A two-dimensional donor near a hard hyperbolic hollow

Let r₁ and r₂ be the distances from z = −1 and z = 1 on the axis. An electron is kept to r₁ − r₂ > 1.6, with ψ = 0 on the boundary and H = −½∇² − 1/r₂, in effective atomic units. Enclose E, the lowest level that is odd in y, in the continuum (y, z) plane.

Bounds are rounded outwards (lower ones down, upper ones up), as are the least and greatest ratios before they are added. Gaps come from the printed numbers.

Removing the wall gives E ≥ −2/9.

With ξ, η = (r₁ ± r₂)/2 and ψ = y f(ξ)g(η), 2r₁r₂(H − ε)ψ/ψ = α(ξ) + β(η), where
  αf = (1 − ξ²)f″ − 3ξf′ − (2εξ² + 2ξ)f,
  βg = (η² − 1)g″ + 3ηg′ + (2εη² − 2η)g.
For positive f and g that vanish at the wall, min α + min β ≥ 0 proves E ≥ ε, and max α + max β ≤ 0 proves E ≤ ε, since (H − ε)ψ/ψ then has one sign (Barta). Write ε = −p²/2. Put t = (ξ − 1)/(ξ + 1) in f and η = 1 − 0.2t in g, with derivatives in t from now on. The form f = e^(−pξ)(ξ + 1)^σ u(t), with σ = 1/p − 1.5, keeps α bounded. When a quotient's numerator and denominator are expanded in t^j(1 − t)^(n − j), it is a weighted mean of the ratios of their coefficients.

At p = 0.194:
  9409αu = −(9409t − 18818t² + 9409t³)u″ − (14113.5 + 42653.616t − 64068.5t²)u′ − (64567.594876 + 142863.5t)u,
  u = 1 + 9t + 12t² + 4t³,
  α = (−191589.094876 − 1672394.397884t − 2451198.922512t² − 721015.771504t³ − 28448t⁴)/[9409(1 + 9t + 12t² + 4t³)],
  with ratios −191589.094876/9409 ≈ −20.362, −2438750.777388/122317 ≈ −19.938, −8617916.68542/423405 ≈ −20.354, −11406953.189684/555131 ≈ −20.548, −5064646.186776/244634 ≈ −20.703.
  βg = −(10t − t²)g″ − (15 − 3t)g′ − (2.037636 − 0.4150544t + 0.00150544t²)g, and a finite β needs g″(1) = −(4/3)g′(1),
  g = (1 − t)(27 − 14t + 2t²) = 27 − 41t + 16t² − 2t³,
  β = (559.983828 − 268.2666272t + 20.07331952t² + 0.85118496t³ − 0.00301088t⁴)/(27 − 14t + 2t²),
  with ratios 559.983828/27 ≈ 20.740, 1971.6686848/94 ≈ 20.975, 2575.17640592/122 ≈ 21.108, 1476.1332544/70 ≈ 21.088, 312.6386944/15 ≈ 20.843.
Since −20.71 + 20.74 > 0, E ≥ −0.018818.

At p = 0.192:
  9αu = −(9t − 18t² + 9t³)u″ − (13.5 + 41.838t − 62.25t²)u′ − (62.546724 + 140.453125t)u,
  u = 2 + 19t + 30t² + 9t³,
  α = (−381.593448 − 3614.216006t − 5643.041095t² − 1739.140266t³ − 69.328125t⁴)/[9(2 + 19t + 30t² + 9t³)],
  with ratios −381.593448/18 ≈ −21.200, −5140.589798/243 ≈ −21.155, −18775.249801/891 ≈ −21.072, −25394.244266/1206 ≈ −21.057, −11447.31894/540 ≈ −21.199.
  βg = −(10t − t²)g″ − (15 − 3t)g′ − (2.036864 − 0.4147456t + 0.00147456t²)g,
  g = (1 − t)(38 − 20t + 3t²) = 38 − 58t + 23t² − 3t³,
  β = (792.599168 − 397.5023872t + 30.53846272t² + 1.273728t³ − 0.00442368t⁴)/(38 − 20t + 3t²),
  with ratios 792.599168/38 ≈ 20.858, 2772.8942848/132 ≈ 21.007, 3593.62630912/171 ≈ 21.015, 2040.24016384/98 ≈ 20.819, 426.90454784/21 ≈ 20.329.
Since −21.05 + 21.02 < 0, E ≤ −0.018432.

Polynomials fitted to flatten α and β do better, and are checked exactly. Numerical solutions guide the fits and each ε. The ranges are taken at ε ≈ E, and gaps are relative to the free level's binding 2/9.
degree | range of α | range of β | lower | upper | relative gap | seconds
2 | 0.61 | 9.1 | −0.0208 | −0.0132 | 0.034 | 0.1
3 | 0.0085 | 0.27 | −0.01877 | −0.01854 | 0.0010 | 0.1
4 | 7.8e-6 | 0.0029 | −0.0186281 | −0.0186257 | 1.1e-5 | 0.1
6 | 2.0e-9 | 4.7e-8 | −0.018626815034 | −0.018626814994 | 1.8e-10 | 0.1
α and β approach the separation constants −20.92 and 20.92 (uncertified).

Scaling the wall and both foci together:
nucleus's z | lower | upper
0.7 | −0.01819 | −0.01818
0.9 | −0.01848 | −0.01847
1 | −0.01863 | −0.01862
1.4 | −0.01926 | −0.01925